18 strictly correlated electrons in a three-dimensional harmonic dot

In continuous three-dimensional space, 18 electrons have the angle-averaged density ρ of oscillator orbitals of unit length, with four internal states. By radial nodes and angular momentum, the occupations are 4 in (0, 0), 12 in (0, 1) and 2 in (0, 2). Pairs at distance d repel with w = 1/√(d² + 1). V is the least mean repulsion of any plan, a joint distribution of the 18 positions with density ρ.

Bounds on V are rounded outwards (lower ones down, upper ones up), and percentages come from the printed numbers.

A first bound uses only ∫r²ρ = 4·1.5 + 12·2.5 + 2·3.5 = 43. As Σ_{i<j} d² = 18Σ|r_i|² − |Σr_i|², the mean d² of the 153 pairs is at most (2/17)·43 ≈ 5.06, and since w is falling and convex in d², V is at least 153 times w at that d²: V ≥ 62.1.

Upper bounds. The mean number N(r) within r is 1, 2, … at r = 0.658, 0.822, 0.940, 1.04, 1.12, 1.20, 1.28, 1.36, 1.43, 1.50, 1.58, 1.66, 1.75, 1.85, 1.96, 2.11, 2.33. Cut ρ into 1800 thin shells of equal weight, deal them into 100 equally likely configurations, optimize each one's angles and rotate it at random. Placing electrons at N(r) = t, 1 + t, 2 + t, … for 0 < t < 1 gives V ≤ 69.5812, the zigzag t, 2 − t, 2 + t, 4 − t, 4 + t, … gives 69.5603, and annealing the deal gives 69.5548 (8 s).

Lower bounds. Suppose w ≥ g = u(r) + u(r′) + Σ_{l≤L} K_l(r, r′) P_l(cos θ) at all radii and mutual angles θ, where each kernel K_l is positive semidefinite. Summed over all pairs and self-pairs, its term is a sum of squared multipole moments, which average at least those of ρ (zero for l > 0). So V ≥ 17∫ρu + ½∬ρρK₀ − ½Σ∫ρK_l(r, r). A semidefinite program finds g in 20 radial splines, and interval arithmetic checks it everywhere, lowering it slightly where needed. Gaps to the best plan are relative to its repulsion:
L | unknowns | V ≥ | gap | time | g at r = r′ = 1.4
0 | 210 | 52.1265 | 25% | 4 s | 0.336
1 | 420 | 66.0127 | 5.1% | 8 s | 0.450 + 0.162 cos θ
2 | 630 | 68.4584 | 1.6% | 10 s | 0.478 + 0.201 cos θ + 0.059 P₂
3 | 840 | 69.3424 | 0.31% | 15 s | 0.492 + 0.225 cos θ + 0.089 P₂ + 0.029 P₃
4 | 1050 | 69.5055 | 0.071% | 17 s | 0.497 + 0.234 cos θ + 0.102 P₂ + 0.039 P₃ + 0.010 P₄
6 | 1470 | 69.5310 | 0.034% | 26 s | 0.499 + 0.239 cos θ + 0.109 P₂ + 0.045 P₃ + 0.016 P₄ + 0.004 P₅
8 | 1890 | 69.5314 | 0.034% | 42 s | 0.499 + 0.239 cos θ + 0.109 P₂ + 0.045 P₃ + 0.015 P₄ + 0.004 P₅
Terms of g under 0.0005 in size are left out.

So 69.5314 ≤ V ≤ 69.5548. What follows is uncertified.

The bound's derivative approximates the Kantorovich potential v = δV/δρ; a trap −v would balance the repulsion. The last three columns are averages over the best plan, for an electron at r and for the count within r:
r | N(r) | ρ | v − v(2.7) | outward force | distance to nearest neighbour | count's variance
0.39 | 0.19 | 0.81 | 4.21 | 0.80 | 1.0 | 0.2
0.56 | 0.60 | 0.86 | 4.04 | 1.1 | 1.1 | 0.2
0.88 | 2.47 | 0.87 | 3.59 | 1.7 | 1.1 | 0.7
1.1 | 4.71 | 0.77 | 3.19 | 1.9 | 1.0 | 0.9
1.2 | 5.94 | 0.71 | 2.99 | 2.0 | 1.1 | 0.9
1.4 | 8.61 | 0.55 | 2.57 | 2.2 | 1.2 | 1.7
1.5 | 9.95 | 0.47 | 2.35 | 2.2 | 1.2 | 0.6
1.6 | 11.24 | 0.39 | 2.13 | 2.2 | 1.2 | 2.6
1.8 | 13.52 | 0.25 | 1.70 | 2.1 | 1.3 | 1.0
2 | 15.28 | 0.15 | 1.28 | 2.0 | 1.4 | 0.4
2.5 | 17.46 | 0.026 | 0.331 | 1.7 | 1.7 | 0.4
2.7 | 17.76 | 0.011 | 0 | 1.6 | 1.9 | 0.2

How closely the rounded series for g follow w at r = r′ = 1.4 (rounded and not yet lowered, they can slightly exceed it):
θ | w | L = 1 | L = 2 | L = 4 | L = 8
15° | 0.939 | 0.606 | 0.725 | 0.853 | 0.877
30° | 0.810 | 0.590 | 0.689 | 0.776 | 0.788
45° | 0.682 | 0.565 | 0.635 | 0.677 | 0.680
60° | 0.581 | 0.531 | 0.571 | 0.581 | 0.581
75° | 0.506 | 0.492 | 0.506 | 0.505 | 0.505
90° | 0.451 | 0.450 | 0.449 | 0.450 | 0.450
105° | 0.410 | 0.408 | 0.402 | 0.411 | 0.410
120° | 0.381 | 0.369 | 0.370 | 0.381 | 0.381
150° | 0.347 | 0.310 | 0.341 | 0.346 | 0.347
180° | 0.336 | 0.288 | 0.336 | 0.336 | 0.335

Each program's dual is a relaxed pair distribution. In any plan 18 + 2⟨Σ_{i<j} P_l(cos θ)⟩ is a mean square, but these distributions need to keep it nonnegative only for l ≤ L:
l | L = 1 | L = 2 | L = 4 | L = 8 | plan
1 | 0.3 | 0.02 | 0.1 | 0.1 | 0.1
2 | −131 | 1.4 | 0.2 | 0.1 | 0.3
3 | 44 | −128 | 3 | 4 | 4
4 | 124 | 127 | 2.1 | 3 | 2.4
5 | −13 | 11 | −40 | 0.8 | 0.6
6 | −63 | 94 | 105 | 42 | 38